Contact forces on a line: energy bounds for AABBC with masses 6 : 2 : 1

Particles on a continuous line, at zero total momentum, have H = Σpᵢ²/2mᵢ − Σgᵢⱼ δ(xᵢ − xⱼ), with ħ = 1, masses m_A = 6, m_B = 2 and m_C = 1, and couplings g_AA = −1, g_AB = 1, g_AC = 4, g_BB = −1 and g_BC = −1. Like particles are bosons. Bound the bottom E of the spectrum of AABBC, and test its stability.

Bounds given as decimals are rounded outwards (lower ones down, upper ones up), and decimal values of ε down. Percentages come from the printed numbers.

Pairs. If the kinetic energy is shared out as Σaᵢⱼpᵢⱼ², with pᵢⱼ conjugate to xᵢ − xⱼ, each attractive pair contributes at least −g²/4a. With μ the reduced mass, the naive a = 1/(8μ) drops the pairs' overall motion, and Hall and Post's a = (mᵢ + mⱼ)/(2μΣm) does not. Their optimized version also mixes spectators' momenta into each pᵢⱼ (particles are numbered alphabetically). Percentages are gaps to the best upper bound, relative to its size.
The attractive pairs AB and AC get a = (1/12, 7/48) and E ≥ 4 × (−3) + 2 × (−192/7) = −468/7 (348%), or a = (8/51, 49/204) and E ≥ 4 × (−51/32) + 2 × (−816/49) ≥ −39.69 (166%). With p₁₃ = (p₁ − p₃)/2 + (157/468)p₂ + (83/234)p₄ + (31/78)p₅ and p₁₅ = (p₁ − p₅)/2 + (8/93)p₂ + (15/62)(p₃ + p₄), the shares can be a = (0.1709, 0.4304), rounded down, and E ≥ −24.44 (64%).

Orderings. Cut space into the orderings of the particles, and split each contact's g into shares y and y′ for the two orderings that meet there. In one ordering, give the particles numbers u that step up by y from left to right. Completing the squares |∂ᵢΨ + 2mᵢuᵢΨ|², with Σmu shifted to 0, absorbs those shares and leaves the energy ε = −2[Σmu² − (Σmu)²/Σm], so E ≥ min ε. One choice is y = g/2. Another is Barta's, 2mᵢuᵢ = −∂ᵢ ln ψ for ψ = exp(−Σκᵢⱼ|xᵢ − xⱼ|) with κ = μg, and then ε is ψ's local energy. Mirror images are counted together.
Here κ = −3 (AA), 3/2 (AB), 24/7 (AC), −1 (BB) and −2/3 (BC).
ordering | ε for y = g/2 | 2mu from ψ | its ε
AABBC | −52/17 | −24/7, −66/7, 14/3, 8/3, 116/21 | −30.87
AABCB | −67/17 | −24/7, −66/7, 14/3, 48/7, 4/3 | −37.79
AACBB | −208/17 | −24/7, −66/7, 172/21, 10/3, 4/3 | −45.16
ABABC | −166/17 | −24/7, 5/3, −45/7, 8/3, 116/21 | −22.16
ABACB | −502/17 | −24/7, 5/3, −45/7, 48/7, 4/3 | −29.08
ABBAC | −196/17 | −24/7, 5/3, −1/3, −24/7, 116/21 | −17.94
ABBCA | −304/17 | −24/7, 5/3, −1/3, −4/3, 24/7 | −3.58
ABCAB | −610/17 | −24/7, 5/3, 0, 3/7, 4/3 | −2.14
ABCBA | −2 | −24/7, 5/3, 0, −5/3, 24/7 | −3.35
ACABB | −2167/17 | −24/7, 4/3, −18/7, 10/3, 4/3 | −5.65
ACBAB | −562/17 | −24/7, 4/3, 1/3, 3/7, 4/3 | −2.36
BAABC | −36/17 | −4/3, −3/7, −45/7, 8/3, 116/21 | −20.94
BAACB | −212/17 | −4/3, −3/7, −45/7, 48/7, 4/3 | −27.86
BABAC | −382/17 | −4/3, −3/7, −1/3, −24/7, 116/21 | −16.73
BACAB | −146 | −4/3, −3/7, 0, 3/7, 4/3 | −0.92
BBAAC | −132/17 | −4/3, −10/3, 18/7, −24/7, 116/21 | −20.01
Halving is limited by BACAB, where u = (0, 1/2, 5/2, 9/2, 5) and E ≥ −2[717/4 − (85/2)²/17] = −146 (879%). Barta's choice is limited by AACBB, and gives E ≥ −45.16 (203%).

Best shares. Maximizing min ε, with y + y′ ≥ g at each contact, is a convex problem, whose solution is rounded here. The last column compares its multipliers with the orderings' probabilities in the best one-term trial state, each rounded so that they add up to 1.
ordering | y | ε | probability
AABBC | −0.5, 1.72, −0.5, 1.27 | −17.98 | 0.002 / 0.006
AABCB | −0.5, 1.42, 1.51, −2.27 | −18.01 | 0.026 / 0.024
AACBB | −0.5, 3.22, −2.51, −0.2 | −17.98 | 0.162 / 0.045
ABABC | 0.81, −0.72, 1.1, 1.63 | −17.92 | 0.005 / 0.012
ABACB | 0.7, −0.42, 2.89, −2.63 | −17.85 | 0.052 / 0.048
ABBAC | 1.06, −0.5, −0.1, 2.66 | −17.98 | 0.009 / 0.017
ABBCA | 1.33, −0.5, −0.52, 1.34 | −17.86 | 0.005 / 0.014
ABCAB | 1.2, −0.65, 1.11, −0.3 | −18.09 | 0.029 / 0.065
ABCBA | 1.3, −0.48, −0.48, 1.3 | −17.99 | 0.003 / 0.007
ACABB | 0.82, 0.78, 0.03, −0.5 | −17.91 | 0.087 / 0.089
ACBAB | 1.05, −0.35, 0.97, −0.33 | −17.82 | 0.027 / 0.065
BAABC | 0.19, −0.5, 1.34, 1.62 | −18.01 | 0.028 / 0.057
BAACB | 0.3, −0.5, 3.21, −2.62 | −18.03 | 0.268 / 0.220
BABAC | −0.06, 0.55, −0.34, 2.95 | −17.99 | 0.052 / 0.077
BACAB | −0.2, 0.79, 0.79, −0.2 | −17.77 | 0.067 / 0.148
BBAAC | −0.37, 0.45, −0.5, 3.18 | −17.98 | 0.178 / 0.106
So E ≥ −18.09, and with six decimals in y, E ≥ −17.96 (20%, 0.1 s).

Upper bounds. The state exp(−Σ c × gap between neighbours) is continuous if each rate c depends only on the two groups that the gap separates, and an ordering then has weight Π1/c, as does its mirror image.
Barta's ψ has c = 24/7 (A|ABBC), 4/3 (B|AABC), 116/21 (C|AABB), 90/7 (AA|BBC), 37/21 (AB|ABC), 44/21 (AC|ABB), 14/3 (BB|AAC) and 172/21 (BC|AAB), and the weighted mean of its unrounded ε gives E ≤ −9.19. Rates (6.4, 1.4, 5.4, 11, 5.5, 5.5, 4, 7.4) give −14.20, and a sum of six such terms gives −14.91 (9.6 s).

Result. The same method bounds the fragments, whose energies are the break-up thresholds. For the whole cluster, −17.96 ≤ E ≤ −14.91. The thresholds obey E(AABC) ≥ −17.67, E(AAC) + E(BB) ≥ −17.08, E(ABB) + E(AC) ≥ −8.02 and E(ABC) + E(AB) ≥ −7.71, and the rest are no lower than the last, so stability is not proved.